Bound states of a network with nine attractive vertices and two leads

The wires are AB, AC, AD, BE, CF, DF, DG, GH, HI of length 1. Half-infinite leads start at B and F. A continuous ψ has the energy ∫ψ′² + Σαψ(vertex)², with α = −1 at A, B, C, D, E, F, G, H and I. Count the levels λ = −κ² below the continuum, and bound them.

Bounds on λ and κ are rounded outwards (lower ones down, upper ones up), and for the supersolution κ coth κℓ is rounded down and κ/sinh κℓ up. Percentages and factors come from the printed bounds, and are rounded up.

For given vertex values, named after the vertices, the least energy is approached with ψ linear on the wires and nearly constant on the leads:

2A² + B² + C² + 2D² + F² + G² + H² − 2AB − 2AC − 2AD − 2BE − 2CF − 2DF − 2DG − 2GH − 2HI
= (B − A − E)² − (E + A)² + 2(A − C/2 − D/2)² + (1/2)(C − D − 2F)² − (F + 2D)² + 5(D − G/5)² + (4/5)(G − 5H/4)² − (1/4)(H + 4I)² + 4I².

With three negative squares, there are exactly three negative levels.

Cutting every wire at its midpoint lowers all levels, and forcing ψ = 0 at a vertex's neighbours raises the lowest. Either way, each attractive vertex is left at the centre of a star, whose κ solves one equation.

vertex | cut star | pinned star
A, D | κ[3 tanh(κ/2)] = 1, κ ≤ 0.84 | unbound: Σ1/ℓ = 3 ≥ 1
B, F | κ[1 + 2 tanh(κ/2)] = 1, κ ≤ 0.624 | unbound: Σ1/ℓ = 2 ≥ 1
C, G, H | κ[2 tanh(κ/2)] = 1, κ ≤ 1.044 | unbound: Σ1/ℓ = 2 ≥ 1
E, I | κ[tanh(κ/2)] = 1, κ ≤ 1.544 | unbound: Σ1/ℓ = 1 ≥ 1

So λ₁ ≥ −2.39. No pinned star binds, though the network does.

For given vertex values, the least energy plus κ²∫ψ² is a quadratic form. Its matrix Q has the diagonal α + κ×(leads) + Σκ coth κℓ and the off-diagonals −κ/sinh κℓ. At κ = 1.2, (κ coth κℓ, κ/sinh κℓ) is (1.439, 0.795) for ℓ = 1. Rounded down and applied to (1, 1, 1, 2, 2, 1, 6, 12, 22), Q gives

A: 3.317×1 − 0.795×(1 + 1 + 2) = 0.137
B: 3.078×1 − 0.795×(1 + 2) = 0.693
C: 1.878×1 − 0.795×(1 + 1) = 0.288
D: 3.317×2 − 0.795×(1 + 1 + 6) = 0.274
E: 0.439×2 − 0.795×1 = 0.083
F: 3.078×1 − 0.795×(1 + 2) = 0.693
G: 1.878×6 − 0.795×(2 + 12) = 0.138
H: 1.878×12 − 0.795×(6 + 22) = 0.276
I: 0.439×22 − 0.795×12 = 0.118

Such a positive vector with no negative row (a supersolution) makes Q positive semidefinite, so λ₁ ≥ −1.44. In general Q has one negative pivot for each level below −κ². Take the pivots from A to I.

At κ = 1.19 they are 3.30, 2.86, 1.66, 3.07, 0.207, 2.40, 1.63, 1.48, 0.0013, and at 1.189 the negative one is I's −0.00026, so −1.4161 ≤ λ₁ ≤ −1.4137.
At κ = 1.007 they are 2.95, 2.40, 1.37, 2.63, 0.0069, 0.440, −0.203, 5.18, 0.178, and at 1.006 the negative ones are G's −3.6 and I's −0.077, so −1.0141 ≤ λ₂ ≤ −1.0120.
At κ = 0.673 they are 2.44, 1.61, 0.863, 1.79, −0.487, 0.313, −0.184, 5.97, 0.0022, and at 0.672 the negative ones are E's −0.49, G's −0.21 and I's −0.013, so −0.4530 ≤ λ₃ ≤ −0.4515.

Against those upper bounds, κ² of the deepest cut stars overstates the binding energies by at most 69%, a factor of 2.4 and a factor of 2.5, and the supersolution, with κ set just above the numerical ground state's, overstates the first by at most 1.9%.

With R the inverse of the zero-energy form's matrix, changing one α by −1/Rᵥᵥ makes that form singular, and a level passes through zero.

vertex | α | Rᵥᵥ | the count becomes
A | −1 | 1/4 | 4 for α < −5
B | −1 | 0 | 3 for every α
C | −1 | 1/4 | 4 for α < −5
D | −1 | 1/4 | 4 for α < −5
E | −1 | −3/4 | 2 for α ≥ 1/3
F | −1 | 0 | 3 for every α
G | −1 | 5/4 | 4 for α < −9/5
H | −1 | 0 | 3 for every α
I | −1 | 1/4 | 4 for α < −5